The ground-state spin of Mn₈ as a triple cubane

All 8 sites are Mn²⁺ (s = 5/2). H = Σ J Sᵢ·Sⱼ over 16 bonds (model values, cm⁻¹):
J = 3 on 1–2, 1–3, 1–4, 2–3, 2–4, 3–4, 3–5, 3–6, 4–5, 4–6, 5–6, 5–7, 5–8, 6–7, 6–8, 7–8
Without diagonalizing, which total spin from 0 to 20 has the least energy E(S)? M is the total Sᶻ.

Bounds are rounded outwards (lower ones down, upper ones up) unless marked “about”. Differences and the percentage come from the printed bounds.

Lieb–Mattis fails on the loop 1–2–3–1, with its 3 antiferromagnetic bonds. A best collinear state turns 3, 4, 7, 8 down and frustrates 1–2, 3–4, 5–6, 7–8, for an energy −300 + 2×75 = −150 and |M| = 0.

S(A) sums the spins on the sites A, and a ⊗ b → c gives the sizes of two spins and of their sum. In a coupled state Sᵢ acts as gᵢS(A) (projection theorem), with g = 1 at first. Joining A to B adds the energy K times the product S(A)·S(B), where K = Σ J gᵢgⱼ over the bonds between them:
  Align S(1,5,6) to 15/2: g = 1/3, inner bonds 3×6.25 = 18.75.
  Align S(3,4,7) to 15/2: g = 1/3, inner bonds 3×6.25 = 18.75.
  S₂ with S(3,4,7), 5/2 ⊗ 15/2 → 5: product (30 − 8.75 − 63.75)/2 = −21.25, K = 2×3×(1/3) = 2, energy −42.5; g scales by (8.75 − 21.25)/30 = −5/12 and 17/12.
  S(2,3,4,7) with S₈, 5 ⊗ 5/2 → 15/2: product (63.75 − 30 − 8.75)/2 = 12.5, K = 3×(17/36) = 17/12, energy 425/24; g scales by (30 + 12.5)/63.75 = 2/3 and 1/3.
  S(1,5,6) with S(2,3,4,7,8), 15/2 ⊗ 15/2 → 0: product (0 − 63.75 − 63.75)/2 = −63.75, K = 3×(−5/18)×(1/3) + 8×3×(17/54)×(1/3) + 2×3×(1/3)×(1/3) = 157/54, energy −13345/72.
So min E ≤ 2×18.75 − 42.5 + 425/24 − 13345/72 = −6215/36, with S = 0. A matrix-product state certifies E(0) ≤ −173.92. Any sector with a lower bound above that is out.

Split H − 9M into solvable pieces, whose minima add up to a lower bound. M′ is a piece's own M:
  1.5 S(1,2,3,4)² − 9M′ is least at spin 2: 1.5×6 − 9×2 = −9; likewise S(5,6,7,8)²
  3 S(3,4)·S(5,6) is least at 5 ⊗ 5 → 0: 3×(−30) = −90
The pieces' fields total 9 on every site. Subtract the squares' s(s+1) terms, 105. The sum is −2×9 − 90 − 105 = −213, so at M = S, E(S) ≥ −213 + 9S. That reaches −173.92 at S ≈ 4.34, and excludes S ≥ 5.

A moment bound minimizes ⟨H⟩ requiring only ⟨O†O⟩ ≥ 0 for spin polynomials O of a given degree (at degree 3, scalars and vectors on connected sites), and that S² acts as S(S+1) in the moments used. Optimality adds two facts about a sector's lowest state: ⟨[H, Sᵢ·Sⱼ×Sₖ]⟩ = 0, and ⟨[O, [H, O]]⟩ ≥ 0 for O = Σ c Sᵢ·Sⱼ. Certified bounds on E(S) (costs are for S = 0), with a dash where one wasn't run:
S | multiplets | degree 1 (6 moments, <0.1 s) ≥ | degree 2 (53, <0.1 s) ≥ | + optimality (53, 0.1 s) ≥ | + degree 3 (216, 1 s) ≥ | trial ≤
0 | 2666 | −210.01 | −174.36 | −174.36 | −174.29 | −173.92
1 | 7700 | −208.50 | −172.86 | −172.86 | −172.75 | −172.63
2 | 11,900 | −205.46 | −169.87 | – | – | –
3 | 14,875 | −200.81 | −165.33 | – | – | –
4 | 16,429 | −194.47 | −159.11 | – | – | –
The spins not listed are already excluded.

Degree 1 removes none; degree 2 removes S = 1 to 4. E(0) is enclosed to 0.37 cm⁻¹ (0.21% of 173.92). So the ground state has S = 0, as the collinear state suggests. The lowest level of another spin lies between −172.75 + 173.92 = 1.17 and −172.63 + 174.29 = 1.66 cm⁻¹ higher. In H − hM, no higher spin crosses before h = 1.17 cm⁻¹, about 1.3 T at g = 2 (0.9337 cm⁻¹ per tesla).

Uncertified, symmetrized ⟨Sᵢ·Sⱼ⟩ at S = 0 in the last relaxation (trial state in brackets), for one bond of each symmetry class: 4.44 (6.25) on 1–2, −6.62 (−7.08) on 1–3, 6.25 (6.25) on 3–4, −6.62 (−6.59) on 3–5.